Blume–Capel model on the trillium lattice, with J₁, J₂ and D

The infinite trillium lattice has sites (2,1,−1), (0,0,0), (−1,2,1), (1,−1,2), repeated with periods (4,0,0), (0,4,0) and (0,0,4), with metric R² = x² + y² + z². Each site has a spin S = 0 or ±1, and H = Σ J SᵢSⱼ + Σ D Sᵢ², counting each pair once, with couplings labelled by symmetry class.

class | R² | example | pairs per site
1 | 6 | (2,1,−1) to (0,0,0) | 3
2 | 14 | (0,0,0) to (3,2,1) | 6

Bound the ground-state energy per site, E₀, for (J₁, J₂, D) = (3, 1, 1), (8, 1, 9), (2, −1, 1) and (−2, 1, −1).

With spatial averages Q = ⟨S²⟩ and C = ⟨SᵢSⱼ⟩, the energy per site is E = 3J₁C₁ + 6J₂C₂ + DQ. An inequality that holds in every state of a small cluster can be averaged over all the cluster's symmetry images. That makes it a linear constraint on these moments in any configuration, periodic or not. Below, a, b, c, … are the values on a cluster's sites, in order, and brackets give the classes of their pairs. Each step adds a constraint that the last optimum violates, and minimizes E again. The steps were picked from a wider search, with the final certificate known.

For (3, 1, 1), E = Q + 9C₁ + 6C₂. Term by term, E ≥ −15 at the moments (Q, C₁, C₂) = (0, −1, −1).
On the pair a (0,0,0), b (3,2,1) [in class 2], b² + ab ≥ 0 in all 3² states, so L₁ = Q + C₂ ≥ 0. It was −1 at the last optimum; now linear programming gives E ≥ −14 at (1, −1, −1).
On the equilateral triangle a (−2,1,−1), b (0,0,0), c (−1,2,1) [all pairs in class 1], ab + ac + bc ≥ −1 in all 3³ states, so L₂ = 1 + 3C₁ ≥ 0. It was −2; now E ≥ −8 at (1, −1/3, −1).
On (1,3,−2), (0,0,0), (3,2,1) [all pairs in class 2], ab + ac + bc ≥ −1 in all 3³ states, so L₃ = 1 + 3C₂ ≥ 0. It was −2; now E ≥ −14/3 at (1/3, −1/3, −1/3).
On the sites of L₃, a² + b² + c² + 2ab + 2ac + 2bc ≥ 0 in all 3³ states, so L₄ = Q + 2C₂ ≥ 0. It was −1/3; now E ≥ −13/3 at (2/3, −1/3, −1/3).
On the tetrahedron a (0,0,0), b (3,2,1), c (1,3,2), d (2,1,3) [bc, bd, cd in class 1; ab, ac, ad in 2], b² + c² + d² + ab + ac + ad + 2bc + 2bd + 2cd ≥ 0 in all 3⁴ states, so L₅ = Q + 2C₁ + C₂ ≥ 0. It was −1/3; now E ≥ −4 at (1, −1/3, −1/3).
The certificate is E + 4 = (1/2)L₃ + (9/2)L₅ + (7/2)(1 − Q), in which no term is negative. From above, a search of periodic cells suggests S = −1 where z ≡ 1 mod 2; otherwise S = +1 (4-site cell). Per cell SᵢSⱼ sums to −4 over 12 and −8 over 24 pairs, which matches the optimum, so E₀ = −4.
Relative to the ordering energy (a uniformly random configuration’s energy minus this one’s), 2/3 + 4 = 14/3, the gap went 236%, 214%, 86%, 14%, 7.1%, 0, and dropping one constraint reopens it to 5.4% (L₃) or 7.1% (L₅). For general couplings the multipliers are (4J₂ − J₁)/2 on L₃, 3J₁/2 on L₅ and (3J₁ − 2D)/2 on (1 − Q). Varying D alone, the proof holds for D ≤ 9/2.

For (8, 1, 9), E = 9Q + 24C₁ + 6C₂. With L₁ to L₅, E ≥ −4 at (0, −1/3, 2/3).
On (2,1,−1), (0,0,0) [in class 1], a² + b² + 2ab ≥ 0 in all 3² states, so L₆ = Q + C₁ ≥ 0. It was −1/3; now E ≥ −3 at (1/3, −1/3, 1/3).
On the sites of L₂, a² + b² + c² + 2ab + 2ac + 2bc ≥ 0 in all 3³ states, so L₇ = Q + 2C₁ ≥ 0. It was −1/3; now E ≥ −2 at (2/3, −1/3, 0).
The certificate is E + 2 = 2L₂ + 6L₅ + 3L₇. Take S = −1 where z ≡ 0 mod 3; S = +1 for 2; otherwise S = 0 (12-site cell). Per cell SᵢSⱼ sums to −12 over 36 and 0 over 72 pairs, which matches the optimum, so E₀ = −2.
Relative to the ordering energy, 6 + 2 = 8, the gap went 25%, 13%, 0, and dropping one constraint reopens it to 13% (L₂), 25% (L₅) or 13% (L₇). For general couplings the multipliers are (3J₁ − 2D)/3 on L₂, 6J₂ on L₅ and D − 6J₂ on L₇. Varying J₂ alone, the proof holds for 0 ≤ J₂ ≤ 3/2. Above 3/2 the structure is beaten by S = −1 where z ≡ 1 mod 2; otherwise S = +1 (4-site cell), with moments (1, −1/3, −1/3).

For (2, −1, 1), E = Q + 6C₁ − 6C₂. With L₁ to L₇, E ≥ −22/3 at (2/3, −1/3, 1).
On the sites of L₁, the integer N = b−a has ⟨N⟩ = 0 and ⟨N²⟩ = 2Q − 2C₂, so N(N−1) ≥ 0 gives L₈ = Q − C₂ ≥ 0. It was −1/3; now E ≥ −7 at (1, −1/3, 1).
On (0,0,0), (3,2,1), (1,3,2) [bc in 1; ab, ac in 2], (b+c−2a)(b+c−2a−1) ≥ 0 gives L₉ = 3Q + C₁ − 4C₂ ≥ 0. It was −4/3; now E ≥ −5 at (1, −1/3, 2/3).
On the sites of L₉, −ab − ac + bc ≥ −1 in all 3³ states, so L₁₀ = 1 + C₁ − 2C₂ ≥ 0. It was −2/3; now E ≥ −10/3 at (2/3, −1/3, 1/3).
On the sites of L₅, b² + c² + d² − ab − ac − ad + 2bc + 2bd + 2cd ≥ 0 in all 3⁴ states, so L₁₁ = Q + 2C₁ − C₂ ≥ 0. It was −1/3; now E ≥ −3 at (1, −1/3, 1/3).
The certificate is E + 3 = 2L₁₀ + 2L₁₁ + (1 − Q). Take S = −1 where 2x + y + z ≡ 0, 5, 7 mod 8; otherwise S = +1 (8-site cell). Per cell SᵢSⱼ sums to −8 over 24 and 16 over 48 pairs, which matches the optimum, so E₀ = −3.
Relative to the ordering energy, 2/3 + 3 = 11/3, the gap went 118%, 109%, 55%, 9.1%, 0, and dropping one constraint reopens it to 31% (L₁₀) or 9.1% (L₁₁). As C₁ = −1/3 − (1/3)L₁₀ + (2/3)L₁₁ + (2/3)(1 − Q), any configuration within ε of E₀ has −1/3 − (1/6)ε ≤ C₁ ≤ −1/3 + (2/3)ε.

For (−2, 1, −1), E = −Q − 6C₁ + 6C₂. With L₁ to L₁₁, E ≥ −9 at (1, 1, −1/3).
On (2,1,−1), (0,0,0), (−1,2,1) [ab, bc in 1; ac in 2], (2b−a−c)(2b−a−c−1) ≥ 0 gives L₁₂ = 3Q − 4C₁ + C₂ ≥ 0. It was −4/3; now E ≥ −7 at (1, 2/3, −1/3).
On the sites of L₁₂, −ab + ac − bc ≥ −1 in all 3³ states, so L₁₃ = 1 − 2C₁ + C₂ ≥ 0. It was −2/3; now E ≥ −5 at (1, 1/3, −1/3).
The certificate is E + 5 = L₃ + 3L₁₃ + (1 − Q). Take S = −1 where y + z ≡ 0, 1, 7 mod 8; otherwise S = +1 (8-site cell). Per cell SᵢSⱼ sums to 8 over 24 and −16 over 48 pairs, which matches the optimum, so E₀ = −5.
Relative to the ordering energy, −2/3 + 5 = 13/3, the gap went 92%, 46%, 0, and dropping one constraint reopens it to 12% (L₃) or 46% (L₁₃). The simpler choice of S = −1 where z ≡ 1 mod 2; otherwise S = +1 (4-site cell) has moments (1, −1/3, −1/3), so the certificate's nonzero term is L₁₃ = 4/3, and it lies 3·(4/3) = 4 above the lower bound.

The searches whose results were kept took 0.4 s.